BC¹⁰⁺ at a bond length of 0.4: a lower bound from the local energy, built term by term

An electron moves around two fixed nuclei on the z axis: A, of charge 6, at z = −0.2, and B, of charge 5, at z = 0.2. Its distances are a from A and b from B. E is the ground-state energy. In atomic units, without the constant Coulomb energy between A and B,
  H = −∇²/2 + V, with V = −6/a − 5/b.
A large variational calculation gives E ≈ −32.3180 (computed), and the continuum starts at 0. The task is to prove a lower bound without a basis set.

The configurations are |a − b| ≤ 0.4 ≤ a + b. Let c = (a² + b² − 0.16)/(2ab), the cosine of the angle between the directions to A and B. The lowest state is unique and has no nodes, so it is a function of a and b. With Δ = ∇²,
  |∇a|² = 1, |∇b|² = 1, ∇a·∇b = c, Δa = 2/a, Δb = 2/b.

The local energy of φ = exp(−S) is
  W = Hφ/φ = V + ΔS/2 − |∇S|²/2.
For any state ψ of this form, integration by parts gives ⟨ψ|H − W|ψ⟩ = ∫|∇ψ − ψ∇φ/φ|²/2 ≥ 0, so E ≥ inf W (Barta's inequality). Here S must be finite inside the region. It may have cusps, but no kink across a surface, which would add a delta function to W. W is concave in the coefficients of S, so optimizing them is a convex problem with one constraint for each configuration, and only a few constraints are active. Adding a multiple of f to S changes W at the rate Δf/2 − ∇S·∇f. It can raise the best bound by at most its coefficient times the sum of these rates, weighted by the active constraints' Lagrange multipliers. Limits are for ε → 0⁺. Where W diverges, the constraint is that its leading coefficient is not negative, and the rates are those of that coefficient. The rates use the printed coefficients. Multipliers and optimized values are only computed. The multipliers add up to 1, apart from those where W diverges, and negligible ones are left out. “Proved” means that W ≥ the bound, with its denominators cleared, was verified rigorously for all configurations by Bernstein subdivision. Proved bounds are rounded down, and the gaps and their percentages come from the bounds and E as printed.

Start with S = αa + βb, for which
  W = (α − 6)/a + (β − 5)/b − α²/2 − β²/2 − αβc.
With β = 5 and α = 6, E ≥ −61 is proved, which leaves a gap of 29 to the computed E.
At the optimum, the active constraints are:
  (1) a = 0.2, b = 0.6 (on the axis, on the side of A): W = −α²/2 − αβ − β²/2 + 5α + 5β/3 − 115/3, multiplier 1
  (2) a = 0.4 + ε, b = ε (at B): εW → β − 5, multiplier 9.3
  (3) a = ε, b = 0.4 + ε (at A): εW → α − 6, multiplier 6
Constraint (1) lies on a = b − 0.4, where
  W = (β − 5)/b − (α + β)²/2 + 5(α − 6)/(5b − 2).

Each new term comes from a scan of simple ones, with constants sized from the variational wave function. Every candidate in turn is added, with all the coefficients roughly optimized, and one is picked by how much of the gap it closes, with a penalty for a long Δf. The other candidates shown are sampled afterwards, favouring those that gain, but leaving out any that beat it or nearly tie. Pairs of the candidates shown are tried too, though some may be skipped. A pair is kept only if it looks clearly better than those tried that include the term picked and have no tiny coefficient. The search also tries dropping a term that it added earlier, or changing any constant in it. These tries are reported only when they are adopted.

Round 1. About 50 candidates are tried for a term γf, including these:
  f = ln(2.4 − a + b), Δf = −2/(a(2.4 − a + b)) + 2/(b(2.4 − a + b)) + 2(c − 1)/(2.4 − a + b)².
  f = (a − b)²/(0.2 + (a − b)²), Δf = 2(4 − 135a² + 270ab − 135b² + 125a⁴ − 500a³b + 750a²b² − 500ab³ + 125b⁴)/(5ab(1 + 5a² − 10ab + 5b²)³).
  f = (a − b)⁵, Δf = 10(a − b)⁴/a − 10(a − b)⁴/b + 40(1 − c)(a − b)³.
  f = 1/(a² + b²), Δf = −12/(a² + b²)² + 8a²/(a² + b²)³ + 8b²/(a² + b²)³ + 16abc/(a² + b²)³.
  f = a/(0.3 + b), Δf = 2/(a(0.3 + b)) − 2a/(b(0.3 + b)²) − 2c/(0.3 + b)² + 2a/(0.3 + b)³.
With all the coefficients optimized again:
  f | rates at (1), (2), (3) | weighted sum | best γ | bound
  ln(2.4 − a + b) | −1.2, 0.5, −0.36 | 1.3 | 31 | −33.5
  (a − b)²/(0.2 + (a − b)²) | −4.1, −1.2, −1.2 | −22 | −1.2 | −38.9
  (a − b)⁵ | 0.427, −0.128, 0.128 | 0.0046 | no gain (meaning under about 1% of what is left to gain)
  1/(a² + b²) | 110, 0, 0 | 110 | no gain
  a/(0.3 + b) | −5.3, −4.4, 1.4 | −38 | −1.9 | −48.7
Keep ln(2.4 − a + b), so that S = αa + βb + γ ln(2.4 − a + b).
With γ = 31, β = −10 and α = 17.3, E ≥ −33.51 is proved, which leaves a gap of 1.2.
At the optimum, the active constraints are:
  (1) a = 0.137, b = 0.422 (on the side of A): multiplier 0.61
  (2) a = 0.414, b = 0.144 (on the side of B): multiplier 0.39

Round 2. About 45 candidates are tried for a term δf, including these:
  f = ln(0.2 + a + b), Δf = 2/(a(0.2 + a + b)) + 2/(b(0.2 + a + b)) − 2(1 + c)/(0.2 + a + b)².
  f = a²/(0.3 + a), Δf = 6/(0.3 + a) − 6a/(0.3 + a)² + 2a²/(0.3 + a)³.
  f = ln(a² + b²), Δf = 12/(a² + b²) − 4a²/(a² + b²)² − 4b²/(a² + b²)² − 8abc/(a² + b²)².
  f = ab/(a + b), Δf = −2(4ab − 25a⁴ − 25a³b − 25ab³ − 25b⁴)/(25ab(a + b)³).
  f = a², Δf = 6. It makes ε²W → −2δ² at a = 1/ε + 0.4, b = 1/ε, so δ = 0.
  f = a/(1 + b), Δf = 2/(a(1 + b)) − 2a/(b(1 + b)²) − 2c/(1 + b)² + 2a/(1 + b)³.
With all the coefficients optimized again:
  f | rates at (1), (2) | weighted sum | best δ | bound
  ln(0.2 + a + b) | −2.2, −2.1 | −2.2 | −0.23 | −32.97
  a²/(0.3 + a) | 1.6, −1.0 | 0.59 | 0.38 | −33.33
  ln(a² + b²) | −4.8, −6.0 | −5.3 | −0.077 | −33.09
  ab/(a + b) | −0.38, −0.12 | −0.28 | −0.63 | −33.31
  a/(1 + b) | 0.70, −1.8 | −0.28 | −1.2 | −33.17
Some of their pairs, including the one that looked best, as δf + ηg:
  f | g | best δ, η | bound
  ln(a² + b²) | ab/(a + b) | −0.095, −0.74 | −32.75
  a²/(0.3 + a) | ab/(a + b) | 0.11, −0.45 | −33.31
  ln(0.2 + a + b) | ln(a² + b²) | −0.17, −0.043 | −32.89
  ln(a² + b²) | a/(1 + b) | −0.065, −0.63 | −32.99
Keep ln(a² + b²) and ab/(a + b), so that S = αa + βb + γ ln(2.4 − a + b) + δ ln(a² + b²) + ηab/(a + b).
With η = −0.75, δ = −0.095, γ = 31.7, β = −9.79 and α = 18.09, E ≥ −32.78 is proved, which leaves a gap of 0.46.
At the optimum, the active constraints are:
  (1) a = 0.468, b = 0.196 (on the side of B): multiplier 0.56
  (2) a = 0.174, b = 0.471 (on the side of A): multiplier 0.26
  (3) a = 0.175, b = 0.225 (between A and B, on the side of A): multiplier 0.11
  (4) a = 0.04, b = 0.36 (between A and B, on the side of A): multiplier 0.07

Round 3. About 40 candidates are tried for a term ζf, including these:
  f = (a − b)⁴, Δf = 8(a − b)³/a − 8(a − b)³/b + 24(1 − c)(a − b)².
  f = ln(0.02 + (a − b)²), Δf = 4(a − b)/(a(0.02 + (a − b)²)) − 4(a − b)/(b(0.02 + (a − b)²)) + 4(1 − c)/(0.02 + (a − b)²) + 8(a − b)²(c − 1)/(0.02 + (a − b)²)².
  f = ln(0.2 + (a − b)²), Δf = 4(a − b)/(a(0.2 + (a − b)²)) − 4(a − b)/(b(0.2 + (a − b)²)) + 4(1 − c)/(0.2 + (a − b)²) + 8(a − b)²(c − 1)/(0.2 + (a − b)²)².
  f = ln(a + b), Δf = 2/(a(a + b)) + 2/(b(a + b)) − 2(1 + c)/(a + b)².
With all the coefficients optimized again:
  f | rates at (1), (2), (3), (4) | weighted sum | best ζ | bound
  (a − b)⁴ | 0.25, 0.28, 0.061, 0.71 | 0.27 | 0.70 | −32.69
  ln(0.02 + (a − b)²) | −18, −15, 150, −92 | −3.9 | no gain
  ln(0.2 + (a − b)²) | −2.6, −2.5, 21, −24 | −1.5 | −0.18 | −32.62
  ln(a + b) | −9.57, −9.37, 25.4, 69.4 | −0.14 | no gain
Keep ln(0.2 + (a − b)²), so that S = αa + βb + γ ln(2.4 − a + b) + δ ln(a² + b²) + ηab/(a + b) + ζ ln(0.2 + (a − b)²).
With ζ = −0.18, η = −0.55, δ = −0.054, γ = 24.1, β = −6.83 and α = 14.76, E ≥ −32.63 is proved, which leaves a gap of 0.31.
At the optimum, the active constraints are:
  (1) a = 0.195, b = 0.435 (on the side of A): multiplier 0.62
  (2) a = 0.465, b = 0.149 (on the side of B): multiplier 0.25
  (3) a = 0.175, b = 0.225 (between A and B, on the side of A): multiplier 0.13
  (4) a = ε, b = 0.4 + ε (at A): εW → α − 5γ/14 − 20ζ/9 + η − 6, multiplier 0.99

Round 4. About 40 candidates are tried for a term κf, including these:
  f = a²/(0.03 + a²), Δf = 6/(0.03 + a²) − 14a²/(0.03 + a²)² + 8a⁴/(0.03 + a²)³.
  f = ln(0.02 + (a − b)²).
  f = ln(1 + b), Δf = 2/(b(1 + b)) − 1/(1 + b)².
  f = ln(0.2 + a + b).
  f = (a − b)⁴.
With all the coefficients optimized again:
  f | rates at (1), (2), (3), (4) | weighted sum | best κ | bound
  a²/(0.03 + a²) | −11, −2.7, 2.0, 0 | −7.2 | −0.0095 | −32.564
  ln(0.02 + (a − b)²) | −10, −24, 150, −4.4 | 2.9 | no gain
  ln(1 + b) | −1.4, 0.078, 5.0, 0 | −0.20 | −0.17 | −32.596
  ln(0.2 + a + b) | −5.4, −5.5, 17, 1.7 | −0.83 | −0.24 | −32.476
  (a − b)⁴ | 0.391, 0.0626, 0.0615, −0.256 | 0.013 | no gain
Keep ln(0.2 + a + b), so that S = αa + βb + γ ln(2.4 − a + b) + δ ln(a² + b²) + ηab/(a + b) + ζ ln(0.2 + (a − b)²) + κ ln(0.2 + a + b).
With κ = −0.24, ζ = −0.21, η = 0, δ = 0, γ = 21.25, β = −5.643 and α = 13.54, E ≥ −32.484 is proved, which leaves a gap of 0.17.

In all, S = 13.54a − 5.643b + 21.25 ln(2.4 − a + b) − 0.21 ln(0.2 + (a − b)²) − 0.24 ln(0.2 + a + b)
gives E ≥ −32.484. The gap is 0.58% of the first one, and 0.51% of the binding energy. Optimized, all the terms give −32.476, and leaving out one that was added earlier would give:
  without ln(2.4 − a + b): −33.66
  without ln(a² + b²): −32.477
  without ab/(a + b): −32.477
  without ln(0.2 + (a − b)²): −32.75